Ground state of 31 particles with the inverse-cube repulsion 1/r³ in a hard-walled disc

31 identical classical particles are confined to the disc ρ ≤ 1 in 2 dimensions. Each of the 465 pairs adds v = 1/r³, with r the straight-line distance. Enclose the lowest energy E₀ over all configurations.

Bounds are rounded outwards (lower ones down, upper ones up). Gaps come from the printed bounds.

The tangent in r² at r = 1.44 gives v ≥ 0.83724 − 0.24226r² (rounded outwards). All points lie in a ball of squared radius 1, so Σ_pairs r² ≤ 961, and E₀ ≥ 156. A regular 31-gon at ρ = 1 has the distances 0.202, 0.403, 0.599, 0.789, 0.971, 1.143, 1.303, 1.45, 1.582, 1.697, 1.796, 1.876, 1.936, 1.977, 1.997. Unrounded, they give v = 120.72, 15.325, 4.6592, 2.0382, 1.0936, 0.67049, 0.45230, 0.32830, 0.25278, 0.20452, 0.17273, 0.15158, 0.13778, 0.12943, 0.12548, so E₀ ≤ 4541.

The best of 600 numerical descents (one mirror line), with its particles grouped by ρ, and with distances and energies from the unrounded positions:
particles | ρ | azimuths φ (°) | nearest r | Σv within
4 | 0.273 | 5 95 185 275 | 0.37 to 0.38 | 82.07
9 | 0.61 to 0.64 | 11 50 90 131 170 211 250 291 330 | 0.37 to 0.42 | 143.11
18 | 1 | 0 20 40 60 80 100 120 140 160 180 200 220 240 260 280 300 320 340 | 0.343 | 527.55
Pairs between rows add 228.99 (1 with 2), 85.60 (1 with 3), 483.80 (2 with 3). The total, verified and rounded up, gives E₀ ≤ 1551.2.

Let K(x, x′) = Σ_m K_m(ρ, ρ′) cos m(φ − φ′). If each K_m is a positive semidefinite form in a few functions of ρ, then Σ_ij K, with i = j included, is a sum of squares. Subtracting it and sharing the one-body terms among the pairs gives E₀ ≥ 465 min [v − 2K(x, x′) + W(x) + W(x′)] with W = −K(x, x)/30. With functions adapted to the trial configuration above, a semidefinite program picks K at sampled positions, and the minimum is then bounded rigorously on small cells that cover all positions. Its dual, the relaxed optimum, is a pair distribution that no configuration need have. The table gives its (uncertified) particle count and mean ρ in zones cut midway between the rows above. Gaps are relative to 31a|v′(a)| = 2305, with a = 0.343 the median nearest distance.
functions for m = 0, 1, … | relaxed optimum | lower bound | gap | seconds
4 2 2 1 1 1 | 4.55 at 0.39, 0.43 at 0.55, 26.02 at 1 | 794 | 33% | 6.4
5 3 3 2 2 2 1 1 1 | 2.55 at 0.31, 6.05 at 0.52, 22.4 at 1 | 1210 | 15% | 5.9
6 5 4 4 4 3 3 2 2 2 1 1 1 | 3.22 at 0.25, 8.68 at 0.61, 19.1 at 1 | 1492.0 | 2.6% | 5.6
9 7 7 6 6 5 5 4 4 3 3 3 2 2 2 1 1 1 1 1 | 3.56 at 0.26, 9.51 at 0.62, 17.93 at 1 | 1544.5 | 0.29% | 19
11 9 9 8 8 8 7 7 6 6 5 5 4 4 4 3 3 3 2 2 2 1 1 1 1 1 | 3.47 at 0.25, 9.5 at 0.62, 18.03 at 1 | 1546.2 | 0.22% | 39

A harmonic costs nothing on a thin ring where its own sum vanishes. On the trial's largest row, the unrounded angles give Σ_ij cos m(φ − φ′) = 6×10⁻⁶, 1×10⁻⁹, 8×10⁻⁸, 0.003, 0.005, 1×10⁻⁷, 0, 2×10⁻⁶, 0.11, 9×10⁻⁶, 4×10⁻⁹, 8×10⁻⁸, 0.03, 0.04 for m = 1 to 14. Of the best kernel's gap of 5.0 (with shares from unrounded values), 26% is the trial's Σ_ij K, led by m = 0 (13%) and m = 5 (4%). Passing from sampled positions to whole cells loses 50%, and the rest is pairs above the minimum.

The number n of particles with ρ < 0.4375 is 4 in the trial and 3.47 in the best kernel's relaxed optimum. Once n is fixed, pairs with two, one or no particles there can have separate minima. For n = 4 a new kernel gives 6 × 3.7904 + 108 × 3.533 + 351 × 3.2576 ≥ 1547.7. One more kernel is made for n = 0 to 3 together and one for n = 5 to 31 together (131 s in all), and each n takes the best bound from any kernel, the earlier ones included:
n | E, at least
0 to 1 | 1567.3
2 | 1558.9
3 | 1548.2
4 | 1547.7
5 | 1558.1
6 | 1571.1
7 to 31 | 1583.8
Bounds above 1551.2 rule out all but n = 3 and 4 for a ground state. In all, 1547.7 ≤ E₀ ≤ 1551.2, a gap of 0.15% against the tangent's 61%.